Enclosing the natural occupation numbers of triplet SF⁺

SF⁺ has a bond of 1.51 Å, with z pointing from S to F. Ĥ is the Coulomb Hamiltonian of 12 electrons (12 more are frozen) in 8 orbitals: 5σ² 6σ² 2π⁴ 7σ² 3π² of Hartree–Fock (ROHF) in cc-pVTZ, and the virtual combination closest to the STO-3G space. Its rounded integrals define a finite-basis problem, not the continuum one. Energies are in mEh, with totals counted from E(ROHF) = −496.623 Eh. The spin-averaged Fock levels are 5σ −2003 (85% on F), 6σ −1290 (62% on S), 2π −1046 (92% on F), 7σ −1012 (53% on S), 3π −553 (93% on S) and 8σ −12 (70% on S). Percentages are uncertified weights of orbitals on atoms and, below, of vectors in excitations i → a of the ROHF determinant (only the largest are listed).

ψ is the lowest of 96 ³A₂ states (in C₂v), and n₁ ≥ … ≥ n₈ are the eigenvalues of its spin-summed one-electron density matrix. Given sharp floors L under its energy and β under the next level, bound them from the energies E and occupations of trial states φ: Ritz vectors in the Hartree–Fock determinant's Krylov spaces. Bounds are rounded outwards. Widths are taken from the printed bounds; other table entries, intermediate steps and diagnostics use unrounded values.

The margin (±) from Weyl's inequality is rounded up.

The second ³A₂ level (90% 2π → 3π), rounded down, is β = 282. A verified Cholesky factorization of Ĥ − β plus a rank-one term proves that only ψ lies below it (this step needs the whole matrix, and is not timed below). A converged Temple bound gives L ≈ −34.301. By Eckart, the angle between φ and ψ has sin²θ ≤ (E − L)/(β − L). Half of any orbital's occupation is a probability, sin²α, and no measurement separates two states by more than their angle, so α moves by at most θ. By min–max this holds for each n_k.

Krylov 4 lies 1.0936 above L, so θ ≤ arcsin √(1.0936/316.301) ≈ 0.05884. Its n₈ = 0.0338 has α = 0.1305, so ψ's lies between 2 sin²(0.1305 − θ) and 2 sin²(0.1305 + θ), in [0.010, 0.071]. Its n₅ = 1.9718 has α = 1.4518, so ψ's lies between 2 sin²(1.4518 − θ) and 2 sin²(1.4518 + θ), in [1.937, 1.993]. Weyl's inequality with the trace distance gives only n₈ = 0.0338 ± 0.118, which does not even prove it positive. The last column divides by the uncertified true n₈ = 0.0340.
φ | dimension | ms to find φ | E − L | θ ≤ | true θ (uncertified) | n₅ of φ | of ψ | n₈ of φ | of ψ | width/n₈
ROHF | 1 | <0.1 | 34.3 | 0.336 | 0.17 | 2 | [1.783, 2] | 0 | [0, 0.217] | 6.4
Krylov 2 | 2 | 0.2 | 6.65 | 0.146 | 0.093 | 1.9823 | [1.887, 2] | 0.0221 | [0, 0.124] | 3.6
Krylov 4 | 4 | 0.3 | 1.09 | 0.0589 | 0.049 | 1.9718 | [1.937, 1.993] | 0.0338 | [0.010, 0.071] | 1.8
Krylov 6 | 6 | 0.4 | 0.259 | 0.0286 | 0.023 | 1.9713 | [1.956, 1.984] | 0.0344 | [0.021, 0.051] | 0.88
Krylov 8 | 8 | 0.5 | 0.0414 | 0.0115 | 0.0076 | 1.9716 | [1.965, 1.977] | 0.0340 | [0.028, 0.041] | 0.38
Krylov 12 | 12 | 0.7 | 0.000264 | 0.000914 | 0.00053 | 1.9716 | [1.97116, 1.97203] | 0.0340 | [0.03350, 0.03446] | 0.028

With Krylov 12's θ ≤ 0.000914:
occupation | φ's natural orbital | in φ | α | in ψ
n₁ | 90% 5σ | 1.99967 | 1.55803 | [1.999625, 1.999719]
n₂ | 87% 6σ | 1.99561 | 1.52390 | [1.99543, 1.99578]
n₃, n₄ | 100% 2π | 1.99238 | 1.50905 | [1.99215, 1.99261]
n₅ | 83% 7σ | 1.97160 | 1.45134 | [1.97116, 1.97203]
n₆, n₇ | 100% 3π | 1.00719 | 0.78899 | [1.0053, 1.0091]
n₈ | 100% 8σ | 0.03398 | 0.13072 | [0.03350, 0.03446]

Between 0.02 and 1.98, a common rule for choosing active orbitals, lie n₅ to n₈, and provably no others. Lowering L by 0.1 would widen n₈ to [0.025, 0.044], by 1 to [0.011, 0.070] and by 10 to [0, 0.183].

Varying S–F, with new orbitals, Krylov 12 gives:
S–F | E − L | β − L | θ ≤ | n₅ of φ | of ψ | n₈ of φ | of ψ
1.51 Å | 0.000264 | 316 | 0.000914 | 1.9716 (7σ) | [1.97116, 1.97203] | 0.0340 (8σ) | [0.03350, 0.03446]
1.80 Å | 0.00740 | 189 | 0.00626 | 1.9095 (7σ) | [1.904, 1.915] | 0.0963 (8σ) | [0.090, 0.102]
2.00 Å | 0.0165 | 137 | 0.0110 | 1.8180 (7σ) | [1.805, 1.831] | 0.1868 (8σ) | [0.174, 0.200]
2.40 Å | 0.0133 | 93 | 0.0120 | 1.5445 (7σ) | [1.524, 1.565] | 0.4581 (8σ) | [0.438, 0.479]

So n₈ rises at each step from 1.51 Å to 2.40 Å.